Order of two Bloch levels at Γ in a tetragonal lattice with space group P4̄2₁c

A particle in the infinite continuum has H = −∇² + V, with

V = 0.2 C₁ − 0.3 C₂ + 0.5 C₃
C₁ = cos x cos z + cos y cos z
C₂ = cos 2x sin z − cos 2y sin z
C₃ = sin x sin y sin 2z

The coordinates are the phases bᵢ·r of the cell's reciprocal basis, so ∇² = ∂x² + ∂y² + 0.75∂z², with energies in units of ħ²b₁²/2m. Reciprocal vectors G = (h, j, l) have integer entries, and |G|² = h² + j² + 0.75l².

At Bloch vector k = (0, 0, 0), sector A is even under (x, y, z) → (−x + π, y + π, −z + π), and odd under (−y + π, −x + π, z + π). Sector B is odd under (−y + π, −x + π, z + π) and (−x + π, y + π, −z + π). Bound their lowest levels, E_A and E_B, and Δ = E_B − E_A.

Bounds are rounded outwards (lower ones down, upper ones up). Percentages, and bounds on Δ for this V, come from the printed numbers.

Term by term V ≥ −(0.2×2 + 0.3×2 + 0.5×1) = −1.5, and subdividing the cell proves V ≥ v = −0.713.

Sector A has symmetrized waves of kinetic energy 0.75, 1.75, 2.75, …, of which twelve are needed.

function | kinetic energy t | mean square
f₁ = sin z | 0.75 | 1/2
f₂ = cos x cos z − cos y cos z | 1.75 | 1/2
f₃ = sin x sin y cos z | 2.75 | 1/8
f₄ = cos 2x − cos 2y | 4 | 1
f₅ = cos x sin 2z + cos y sin 2z | 4 | 1/2
f₆ = cos 2x cos y cos z − cos x cos 2y cos z | 5.75 | 1/4
f₇ = cos 2x cos 2z − cos 2y cos 2z | 7 | 1/2
f₈ = cos 2x cos 2y sin z | 8.75 | 1/8
f₉ = sin x sin y cos 3z | 8.75 | 1/8
f₁₀ = cos 3x cos z − cos 3y cos z | 9.75 | 1/2
f₁₁ = sin 3x sin y sin 2z − sin x sin 3y sin 2z | 13 | 1/4
f₁₂ = cos 4x sin z + cos 4y sin z | 16.75 | 1/2

C₁f₁ = (1/2) f₅
C₂f₁ = (1/2) f₄ − (1/2) f₇
C₃f₁ = (1/2) f₃ − (1/2) f₉
Vf₁ = 0.25 f₃ − 0.15 f₄ + 0.1 f₅ + 0.15 f₇ − 0.25 f₉
C₁f₄ = (1/2) f₂ + f₆ + (1/2) f₁₀
C₂f₄ = f₁ − 2 f₈ + (1/2) f₁₂
C₃f₄ = (1/2) f₁₁
Vf₄ = −0.3 f₁ + 0.1 f₂ + 0.2 f₆ + 0.6 f₈ + 0.1 f₁₀ + 0.25 f₁₁ − 0.15 f₁₂

So f₁ has energy θ = 0.75, and squared couplings (after normalization) w₃ = 0.25²/4 = 0.015625, w₄ = 0.15²×2 = 0.045, w₅ = 0.1² = 0.01, w₇ = 0.15² = 0.0225 and w₉ = 0.25²/4 = 0.015625. Orthogonal to f₁ and f₄, H ≥ t + v ≥ 1.75 − 0.713 = 1.037. So E = 0.7143 is a lower bound if the Schur complement of H − E on f₁ and f₄ is nonnegative. Each other function lowers that by at most the product of its couplings over t + v − E, which leaves 1/2 × [[a, b], [b, c]], with
a = 0.0357 − 0.015625/1.3227 − 0.01/2.5727 − 0.0225/5.5727 − 0.015625/7.3227 ≥ 0.01382
c = 6.5714 − 0.01/0.3227 − 0.02/4.3227 − 0.09/7.3227 − 0.01/8.3227 − 0.03125/11.5727 − 0.0225/15.3227 ≥ 6.51812
b = −0.3
As a > 0 and ac ≥ b², E_A ≥ 0.7143. From above, f₁ + u f₄ has energy (0.75 − 0.6 u + 8 u²)/(1 + 2 u²), and u = 0.046 gives E_A ≤ 0.7363.

Sector B starts at t = 0.75, 1, 1.75, …, of which twelve are needed.

function | t | mean square
g₁ = cos z | 0.75 | 1/2
g₂ = cos x + cos y | 1 | 1
g₃ = cos x sin z − cos y sin z | 1.75 | 1/2
g₄ = cos x cos y cos z | 2.75 | 1/8
g₅ = sin x sin y sin z | 2.75 | 1/8
g₆ = cos x cos 2z + cos y cos 2z | 4 | 1/2
g₇ = cos 2x cos z + cos 2y cos z | 4.75 | 1/2
g₈ = cos 2x cos y sin z − cos x cos 2y sin z | 5.75 | 1/4
g₉ = cos 2x sin 2z − cos 2y sin 2z | 7 | 1/2
g₁₀ = sin 2x sin y sin 2z + sin x sin 2y sin 2z | 8 | 1/4
g₁₁ = sin x sin y sin 3z | 8.75 | 1/8
g₁₂ = cos 3x sin z − cos 3y sin z | 9.75 | 1/2

C₁g₁ = (1/2) g₂ + (1/2) g₆
C₂g₁ = (1/2) g₉
C₃g₁ = (1/2) g₅ + (1/2) g₁₁
Vg₁ = 0.1 g₂ + 0.25 g₅ + 0.1 g₆ − 0.15 g₉ + 0.25 g₁₁
C₁g₂ = g₁ + 2 g₄ + (1/2) g₇
C₂g₂ = (1/2) g₃ + g₈ + (1/2) g₁₂
C₃g₂ = (1/2) g₁₀
Vg₂ = 0.2 g₁ − 0.15 g₃ + 0.4 g₄ + 0.1 g₇ − 0.3 g₈ + 0.25 g₁₀ − 0.15 g₁₂

Here θ = 0.75, and w₂ = 0.1²×2 = 0.02, w₅ = 0.25²/4 = 0.015625, w₆ = 0.1² = 0.01, w₉ = 0.15² = 0.0225 and w₁₁ = 0.25²/4 = 0.015625. Keeping g₁ and g₂, with E = 0.658 below 1.75 − 0.713:
a = 0.092 − 0.015625/1.379 − 0.01/2.629 − 0.0225/5.629 − 0.015625/7.379 ≥ 0.0707
c = 0.684 − 0.0225/0.379 − 0.04/1.379 − 0.01/3.379 − 0.045/4.379 − 0.03125/6.629 − 0.0225/8.379 ≥ 0.5749
b = 0.2
As a > 0 and ac ≥ b², E_B ≥ 0.658. From above, g₁ + u g₂ has energy (0.75 + 0.4 u + 2 u²)/(1 + 2 u²), and u = −0.32 gives E_B ≤ 0.687.

So far −0.0783 ≤ Δ ≤ −0.0273, which already puts B lower. Now let P project on a sector's n functions of least kinetic energy, listed above or not. Ritz's upper bound ignores the rest. Schur's lower bound keeps the couplings to them, but lowers V to −0.713 among them. Aronszajn's lowers W = V + 0.713 ≥ 0 to WP(PWP)⁻¹PW, and also bounds the second level, which Temple's inequality needs.

sector | n | Ritz (upper) | Schur | Aronszajn | Temple | (upper − best lower)/splitting | time
A | 1 | 0.750 | 0.710 | 0.712 | 0.371 | 73% | 4 ms
A | 4 | 0.743 | 0.714 | 0.715 | 0.648 | 54% | 4 ms
A | 10 | 0.7254 | 0.7192 | 0.7192 | 0.6875 | 12% | 6 ms
A | 24 | 0.719879 | 0.719840 | 0.719841 | 0.719416 | 0.073% | 7 ms
A | 55 | 0.7198440 | 0.7198429 | 0.7198429 | 0.7198220 | 0.0021% | 13 ms
A | 123 | 0.71984297 | 0.71984296 | 0.71984296 | 0.71984295 | 1.9×10⁻⁵% | 38 ms
B | 1 | 0.75 | 0.24 | 0.27 | −3.56 | 924% | 4 ms
B | 3 | 0.685 | 0.662 | 0.663 | 0.489 | 42% | 4 ms
B | 7 | 0.6740 | 0.6672 | 0.6673 | 0.5598 | 13% | 5 ms
B | 19 | 0.66816 | 0.66789 | 0.66789 | 0.66194 | 0.52% | 6 ms
B | 43 | 0.6679174 | 0.6679151 | 0.6679151 | 0.6678043 | 0.0044% | 9 ms
B | 95 | 0.66791521 | 0.66791520 | 0.66791520 | 0.66791513 | 1.9×10⁻⁵% | 26 ms

Hence −0.05192777 ≤ Δ ≤ −0.05192775, and B is lower. Among all the levels at this k (uncertified), E_A is band 3 and E_B is band 2.

First-order perturbation theory gives Δ = 0, missing the splitting. Second order gives 0.75 − 0.015625/2 − 0.055/3.25 − 0.0225/6.25 − 0.015625/8 ≈ 0.719711 for A, which is provably too low, by about 0.25% of |Δ|. For B it gives 0.75 − 0.02/0.25 − 0.015625/2 − 0.01/3.25 − 0.0225/6.25 − 0.015625/8 ≈ 0.653557, which is provably too low, by about 28% of |Δ|.

By Hellmann–Feynman, ⟨C⟩ is a level's slope in that term's amplitude. Every term has mean 0 in f₁ and g₁. The means in the converged states are uncertified, and the last column is proved.

term | mean in state A | in state B | Δ without the term
C₁ | −0.03 | −0.58 | [0.0136, 0.0137]
C₂ | 0.12 | 0.04 | [−0.0637, −0.0636]
C₃ | −0.04 | −0.03 | [−0.0536, −0.0535]

Removing C₁ reverses the order.